Handy–Bessis bounds for a superconducting island with Josephson energy −5 cos φ + 1.6 cos 4φ

A superconducting island has H = 4n² + V in units of its charging energy e²/2C, with V = −5 cos φ + 1.6 cos 4φ. The phase φ has period 2π, and n = −i d/dφ counts Cooper pairs, with no cut-off. Bound the lowest level, E₀.

Bounds, including derived ones, are rounded outwards (lower ones down, upper ones up). Widths come from the printed numbers.

The lowest state has no node, so cₜ = ∫ψ cos tφ dφ are the moments of a positive measure. For a test function h, (H − E)h = R with
  R = −4h″ + (−5 cos φ + 1.6 cos 4φ − E)h.
At E = E₀, ∫Rψ dφ = 0. Taking h = cos tφ gives
  0.8cₜ₊₄ − 2.5cₜ₊₁ + [4t² − E]cₜ − 2.5cₜ₋₁ + 0.8cₜ₋₄ = 0
With c₀ = 1, in terms of E, c₁, c₂ and c₃,
  c₄ = 0.625E + 3.125c₁
  c₅ = 3.125 − 5c₁ + 1.25Ec₁ + 3.125c₂ − c₃
  c₆ = 3.125c₁ − 21c₂ + 1.25Ec₂ + 3.125c₃
  c₇ = (125E + 561c₁ + 200c₂ − 2880c₃ + 80Ec₃)/64
  c₈ = (561 − 3200E + 50E² − 17000c₁ + 500Ec₁ + 625c₂)/64

Their Toeplitz matrix must be positive. Where that fails, some h has R > 0, which the integral above forbids at E₀. At E = −4,
  h = 150 + 100 cos φ + cos 2φ
  h″ = −100 cos φ − 4 cos 2φ
  R = 350 + 47.5 cos φ − 229.2 cos 2φ + 77.5 cos 3φ + 240 cos 4φ + 80 cos 5φ + 0.8 cos 6φ
R is positive, with minimum 6.6 at φ ≈ ±0.693. As h > 0 too, the local energy E + R/h exceeds E, and E₀ > −4 (Barta).
At E = −2.19,
  h = 1366 + 1170 cos φ + 152 cos 2φ − 17 cos 3φ − 34 cos 4φ − 10 cos 5φ − cos 6φ
  h″ = −1170 cos φ − 608 cos 2φ + 153 cos 3φ + 544 cos 4φ + 250 cos 5φ + 36 cos 6φ
  R = 39.34 + 10.7 cos φ + 3.18 cos 2φ − 8.23 cos 3φ + 2.64 cos 4φ + 1.6 cos 5φ + 0.41 cos 6φ − 11.1 cos 7φ − 27.2 cos 8φ − 8 cos 9φ − 0.8 cos 10φ
R is positive, with minimum 2.5 at φ = 0. Also h > 0, so E₀ > −2.19.
At E = −1.4,
  h = −40 − 40 cos φ − 4 cos 2φ + cos 4φ
  h″ = 40 cos φ + 16 cos 2φ − 16 cos 4φ
  R = 44.8 − 6 cos φ + 27.2 cos 2φ − 24.5 cos 3φ + 1.4 cos 4φ − 34.5 cos 5φ − 3.2 cos 6φ + 0.8 cos 8φ
R is positive, with minimum 4.0 at φ ≈ ±1.31. Here h < 0, so the local energy E + R/h is below E, and E₀ < −1.4.
At E = −2.14,
  h = −1353 − 1166 cos φ − 152 cos 2φ + 17 cos 3φ + 34 cos 4φ + 10 cos 5φ + cos 6φ
  h″ = 1166 cos φ + 608 cos 2φ − 153 cos 3φ − 544 cos 4φ − 250 cos 5φ − 36 cos 6φ
  R = 46.78 + 7.36 cos φ − 5.58 cos 2φ + 10.58 cos 3φ + 16.46 cos 4φ + 1.1 cos 5φ − 0.46 cos 6φ + 11.1 cos 7φ + 27.2 cos 8φ + 8 cos 9φ + 0.8 cos 10φ
R is positive, with minimum 6.8 at φ ≈ ±0.424. Here h < 0, so the local energy E + R/h is below E, and E₀ < −2.14.
The table has the best bounds found as more moments are used, each with an exactly checked h. Diagonalization guides the search for E. The interval's width is relative to the first excitation energy, E₁ − E₀ ≈ 5.57.

moments up to | largest parity block | E₀ | width | seconds
harmonic 4 | 3 | [−5.4, 6.7] | 2.2 | 0.03
harmonic 6 | 4 | [−3.7, −0.6] | 0.56 | 0.02
harmonic 8 | 5 | [−2.61, −1.5] | 0.20 | 0.02
harmonic 10 | 6 | [−2.186, −2.147] | 0.0070 | 0.03
harmonic 12 | 7 | [−2.1704, −2.1626] | 0.0014 | 0.03
harmonic 14 | 8 | [−2.16656, −2.16643] | 2.3×10⁻⁵ | 0.05
harmonic 16 | 9 | [−2.166508, −2.166488] | 3.6×10⁻⁶ | 0.07
harmonic 20 | 11 | [−2.16649791, −2.16649787] | 7.2×10⁻⁹ | 0.09

Perturbation theory about the free island multiplies its lowest state by 1 + h₁ + h₂ + …, with
  h₁ = 1.25 cos φ − 0.025 cos 4φ
  h₂ = (22500 cos 2φ − 3400 cos 3φ − 1224 cos 5φ + 9 cos 8φ)/115200
Its energy term vanishes at order 3. Its partial sums, of the terms as rounded, compare with the best bounds on E₀ as follows.

order | energy term | sum | (sum − nearer bound)/(E₁ − E₀)
0 and 1 | 0 | 0 | 0.39
2 | −3.145 | −3.145 | −0.18
4 | ≈ 2.132 | −1.013 | 0.21
5 | 4375/147456 ≈ 0.030 | −0.983 | 0.21
6 | ≈ −3.064 | −4.047 | −0.34

Let E* be the lowest level for V = −2.5 cos φ + 1.6 cos 4φ. With test functions h,
  R = −4h″ + (−2.5 cos φ + 1.6 cos 4φ − E)h
  0.8cₜ₊₄ − 1.25cₜ₊₁ + [4t² − E]cₜ − 1.25cₜ₋₁ + 0.8cₜ₋₄ = 0
  c₄ = (10E + 25c₁)/16
  c₅ = (25 − 80c₁ + 20Ec₁ + 25c₂ − 16c₃)/16
  c₆ = (25c₁ − 336c₂ + 20Ec₂ + 25c₃)/16
At E = −0.73,
  h = 21490 + 11605 cos φ + 785 cos 2φ − 240 cos 3φ − 540 cos 4φ − 100 cos 5φ − cos 6φ
  h″ = −11605 cos φ − 3140 cos 2φ + 2160 cos 3φ + 8640 cos 4φ + 2500 cos 5φ + 36 cos 6φ
  R = 749.45 − 86.6 cos φ − 446 cos 2φ + 162.55 cos 3φ − 145.2 cos 4φ − 112.75 cos 5φ + 608.27 cos 6φ − 190.75 cos 7φ − 432 cos 8φ − 80 cos 9φ − 0.8 cos 10φ
R is positive, with minimum 8.0 at φ ≈ ±1.56. Also h > 0, so E* > −0.73.
At E = −0.67,
  h = −21080 − 11600 cos φ − 835 cos 2φ + 242 cos 3φ + 530 cos 4φ + 100 cos 5φ + cos 6φ
  h″ = 11600 cos φ + 3340 cos 2φ − 2178 cos 3φ − 8480 cos 4φ − 2500 cos 5φ − 36 cos 6φ
  R = 800.4 − 154.65 cos φ − 389.15 cos 2φ − 24.61 cos 3φ + 119.6 cos 4φ + 123.25 cos 5φ − 648.33 cos 6φ + 192.35 cos 7φ + 424 cos 8φ + 80 cos 9φ + 0.8 cos 10φ
R is positive, with minimum 26 at φ ≈ ±2.06. Here h < 0, so the local energy E + R/h is below E, and E* < −0.67.
Moments up to harmonic 20 put E* in [−0.70088325, −0.70088322], and E* − E₀ in [1.46561462, 1.46561469].